Free energy of the three-state Potts ferromagnet on the checkerboard lattice with two types of bond

The infinite checkerboard lattice has sites A and B in each cell (x,y). With a bare letter meaning cell 0, the bonds of type 1 are the translates of A–A(1,0), A–B(1,0), A–B(0,−1) and B–B(0,1); those of type 2 are the translates of A–B and A–B(1,−1). Each site has one of the colours a, b, c, and δᵢⱼ is 1 for equal colours and 0 otherwise. The Boltzmann weight has a factor (5/4)^δᵢⱼ for each bond of type 1 and 2^δᵢⱼ for each bond of type 2. Z sums these weights on a box of N sites with free boundaries. Bound p = lim (ln Z)/N, which is −βf per site.

Bounds are rounded outwards (lower ones down, upper ones up). Gaps and percentages come from the printed numbers, unless stated otherwise.

The best product state found is uniform. By Gibbs–Bogoliubov, p is at least any state's entropy plus its mean log weight, here ln 3 + (2/3) ln(5/4) + (1/3) ln 2, so p ≥ 1.4784.

Order the sites by y, then x, then letter, and write the weight as a product of one factor W per site, which depends on that site and on a few earlier ones, its shield. Summing over the last site turns its W into a number R(shield), and so on backwards, so each site multiplies Z by between min R and max R. Moving a positive factor from some sites in one W to their translates in another leaves p unchanged, and can make R more even. Each site is numbered 0, and its shield 1, 2, … is the first k of its list.
A: A(−1,0), B(1,−1), B(0,−1), B(2,−1), B(−1,0), B(3,−1), B(−2,0), B(4,−1)
B: A, A(−1,0), B(0,−1), B(−1,0), B(−2,0), B(1,−1), B(2,−1), B(3,−1)
Shield states are listed up to permuting the colours.

With nothing moved, only the sites that interact with site 0 matter.
A: W = (5/4)^(δ₀₁ + δ₀₃) · 2^δ₀₂, so R(aaa) = 25/8 + 2 = 41/8, R(aab) = R(abb) = 5/2 + 5/4 + 1 = 19/4, R(aba) = 25/16 + 2 + 1 = 73/16, R(abc) = 2×5/4 + 2 = 9/2.
B: W = (5/4)^(δ₀₂ + δ₀₃) · 2^δ₀₁, so R(aaa) = 25/8 + 2 = 41/8, R(aab) = R(aba) = 5/2 + 5/4 + 1 = 19/4, R(abb) = 2 + 25/16 + 1 = 73/16, R(abc) = 2 + 2×5/4 = 9/2.
Hence 9/2 × 9/2 ≤ e^(2p) ≤ 41/8 × 41/8, and 1.504 ≤ p ≤ 1.635.

At k = 3, move factors from 1,3 of A to 0,2 of A; 1,2 of B to 0,1 of A and 1,3 of B to 0,3 of A.
A: W = (5/4)^(δ₀₁ + δ₀₃) · 2^δ₀₂ · (38/37)^(δ₀₂ − δ₁₃) · (16/15)^(δ₀₁ + δ₀₃), so R(aaa) = 32/9 + 2×37/38 = 941/171, R(aab) = R(abb) = 304/111 + 4/3 + 1 = 563/111, R(aba) = 296/171 + 2 + 37/38 = 1609/342, R(abc) = 2×4/3 + 76/37 = 524/111.
B: W = (5/4)^(δ₀₂ + δ₀₃) · 2^δ₀₁ · (15/16)^(δ₁₂ + δ₁₃), so R(aaa) = 2.7466 + 2×0.8789 ≈ 4.504, R(aab) = R(aba) = 2.3438 + 1.1719 + 0.9375 ≈ 4.453, R(abb) = 2.000 + 1.563 + 1 = 4.563, R(abc) = 2.000 + 2×1.250 = 4.500.
Hence, rounding outwards, 1609/342 × 4.453 ≤ e^(2p) ≤ 941/171 × 4.563, and 1.521 ≤ p ≤ 1.612.

At k = 4, move factors from 1,2 of A to 0,4 of A; 1,3 of A to 0,2 of A; 2,3 of A to 0,4 of B; 2,4 of A to 4,0 of B; 1,2 of B to 0,1 of A and 1,3 of B to 0,3 of A.
A: W = (5/4)^(δ₀₁ + δ₀₃) · 2^δ₀₂ · (13/12)^(δ₀₄ − δ₁₂ − δ₂₃) · (33/32)^(δ₀₂ − δ₁₃) · (42/43)^δ₂₄ · (15/14)^(δ₀₁ + δ₀₃), so R(aaaa) = 4.848, R(aaab) = 4.778, R(aaba) = R(abbb) = 4.807, R(aabb) = R(abba) = 4.812, R(aabc) = R(abbc) = 4.786, R(abaa) = 1.884 + 2.000 + 0.970 = 4.854, R(abab) = 1.699 + 2.116 + 0.947 = 4.762, R(abac) = 4.790, R(abca) = R(abcc) = 4.853, R(abcb) = 4.799.
B: W = (5/4)^(δ₀₂ + δ₀₃) · 2^δ₀₁ · (13/12)^δ₀₄ · (43/42)^δ₀₄ · (14/15)^(δ₁₂ + δ₁₃), so R(aaaa) = 4.762, R(aaab) = 4.560, R(aaba) = R(abaa) = 4.688, R(aabb) = R(abab) = 4.561, R(aabc) = R(abac) = 2.333 + 1.167 + 1.035 = 4.535, R(abba) = 2.218 + 1.563 + 1 = 4.781, R(abbb) = 4.733, R(abbc) = 4.672, R(abca) = 4.718, R(abcb) = R(abcc) = 4.636.
Hence, rounding outwards, 4.762 × 4.535 ≤ e^(2p) ≤ 4.854 × 4.781, and 1.536 ≤ p ≤ 1.573.

Next, arbitrary moved factors are optimized for each side separately, the lower one by a local search. The upper bound is then the Markov entropy decomposition, which replaces the entropy per site by that of a site given its shield. Gaps are relative to Δ = p − 1.4784, the gain over uniformly random states, which is 0.0760 at the midpoint of the best bounds.
k | shield states | p ≥ | p ≤ | gap/Δ | time
3 | 10 | 1.527 | 1.590 | 83% | 0.06 s
4 | 28 | 1.546 | 1.566 | 26% | 0.06 s
5 | 82 | 1.550 | 1.561 | 14% | 0.09 s
6 | 244 | 1.5523 | 1.5571 | 6.3% | 0.1 s
7 | 730 | 1.5537 | 1.5552 | 2.0% | 0.4 s
8 | 2,188 | 1.55405 | 1.55469 | 0.84% | 3 s

Adding B(−2,0) for A and B(2,−1) for B at k = 7 divides the gap by 3.2, while adding B(−1,0) for A and B(−2,0) for B at k = 5 removes 45% of it. The Bethe approximation, 1.5464, lies 10% of Δ below the best lower bound. At k = 6, the upper bound is 1.635 with nothing moved, no better with one-site factors, 1.5594 with pairs, 1.5572 with triples and 1.5571 with four-site factors, as with all factors. Leaving one site that doesn't interact with site 0 out of a k = 6 shield raises the unrounded upper bound by these shares of Δ: for A, B(2,−1) 23%, B(−1,0) 6.6%, B(3,−1) 2.4%; for B, B(−1,0) 23%, B(−2,0) 3.3%, B(1,−1) 2.4%.

The local distribution that attains the k = 8 upper bound has, uncertified, ⟨δᵢⱼ⟩ = 0.425 on type 1 and ⟨δᵢⱼ⟩ = 0.517 on type 2, against 0.333 and 0.333 in the product state. With the weight 2^(δᵢⱼ) changed to w^(δᵢⱼ), w = 20/11 gives p ≤ 1.50661 and w = 11/5 gives p ≤ 1.60525. As p is convex in ln w, with slope ⟨δᵢⱼ⟩ on type 2, chords to p ≥ 1.55405 prove 0.497 ≤ ⟨δᵢⱼ⟩ ≤ 0.538, averaged over bonds of type 2.